Quantum Max Cut on a graph with 8 vertices and 13 edges

On 8 qubits, hᵢⱼ = (1 − SWAPᵢⱼ)/2 projects on a singlet. Bound the top eigenvalue λ of Σ hᵢⱼ over the 13 edges 1–2, 1–3, 1–4, 2–3, 2–7, 3–4, 3–8, 4–5, 5–6, 5–8, 6–7, 6–8, 7–8.

Bounds are rounded outwards (lower ones down, upper ones up). Percentages come from the printed bounds, and the share of λ that the matching achieves is rounded down.

Any state's score bounds λ from below. A maximum cut, {1,3,5,7} | {2,4,6,8}, misses 1–3, 6–8, and scores 11/2 as a product state. Singlets on the matching 1–4, 2–7, 3–8, 5–6 leave 1/4 on the other edges, and score 4 + 9/4 = 6.25.

From above, a star of d edges has Σh ≤ (d+1)/2, so the positive parts of 2⟨h⟩ − 1 form a fractional matching. Its dual, yᵢ + yⱼ ≥ 1 with y = 1/2 on every vertex, gives λ ≤ (13 + 4)/2 = 8.5.

Squares of Hermitian operators are nonnegative, and expand by h² = h and {hᵢⱼ, hᵢₖ} = (hᵢⱼ + hᵢₖ − hⱼₖ)/2. Images are under the 4 symmetries generated by (2 4)(5 7) and (1 6)(2 5)(3 8)(4 7).
  (8 − 5(h₁₂ + h₁₄) − 4h₁₃)² = 64 − 32.5(h₁₂ + h₁₄) − 28h₁₃ − 10(h₂₃ + h₃₄) − 12.5h₂₄, weight 7, 2 images
  (10 − 6h₁₂ − 5(h₂₃ + h₂₇))² = 100 − 54h₁₂ − 47.5(h₂₃ + h₂₇) − 15(h₁₃ + h₁₇) − 12.5h₃₇, weight 7, 4 images
  (7 − 3(h₁₃ + h₂₃ + h₃₄) − 4h₃₈)² = 49 − 18(h₁₃ + h₂₃ + h₃₄) − 22h₃₈ − 4.5(h₁₂ + h₁₄ + h₂₄) − 6(h₁₈ + h₂₈ + h₄₈), weight 15, 2 images
The weighted sum is ≥ 0, with constant 2×7×64 + 4×7×100 + 2×15×49 = 5166. Dropping non-edges, each coefficient of −h should reach 673:
  1–2, 1–4, 5–6, 6–7: 7×32.5 + 7×54 + 15×4.5 = 673
  1–3, 6–8: 7×28 + 2×7×15 + 15×18 = 676
  2–3, 3–4, 5–8, 7–8: 7×10 + 7×47.5 + 15×18 = 672.5, short by 0.5 each
  2–7, 4–5: 2×7×47.5 = 665, short by 8 each
  3–8: 2×15×22 = 660, short by 13
Since h ≤ 1, λ ≤ (5166 + 31)/673 < 7.7222.

Diagonalization certifies 7.32078 ≤ λ ≤ 7.32079. Measured from the lower end, the stars are 16% off and these squares 5.5%. At level k of a hierarchy, a semidefinite program finds the best sum of squares of degree-k polynomials in Paulis or swaps:
  Pauli level 1 (11 moments): λ ≤ 10.0001, 37% off
  swap level 1 (77 moments): λ ≤ 7.3910, 0.96% off
  Pauli level 2 (77 moments): λ ≤ 7.3330, 0.17% off
  swap level 1 plus products of two edges (198 moments, 0.2 s): λ ≤ 7.32079, <0.001% off

Uncertified ⟨h⟩ at swap level 1 (in brackets, the top eigenstate), for one edge of each symmetry class: 0.72 (0.71) on 1–2, 0.10 (0.07) on 1–3, 0.58 (0.60) on 2–3, 0.63 (0.60) on 2–7, 0.75 (0.74) on 3–8. The relaxation puts 7.507 on the 21 pairs within {1…5,7,8}, where a total spin ≥ 1/2 allows (7 − 1)(7 + 3)/8 = 7.5. That constraint with its symmetry images gives 7.3901, closing 1% of the gap.

Total spin 4 scores 0. For each lower total spin S, the top eigenvalue, and its bound from swap level 1 with ⟨hS²⟩ = S(S+1)⟨h⟩ imposed:
  S = 3, irrep [7,1], dimension 8 − 1 = 7: 3; bound 3.001
  S = 2, irrep [6,2], dimension 28 − 8 = 20: 5.201; bound 5.301
  S = 1, irrep [5,3], dimension 56 − 28 = 28: 6.654; bound 6.770
  S = 0, irrep [4,4], dimension 70 − 56 = 14: 7.321; bound 7.384
Only S = 0 has a bound reaching λ.

By the printed squares alone, the matching achieves 6.25/7.7222 ≥ 80.9% of λ.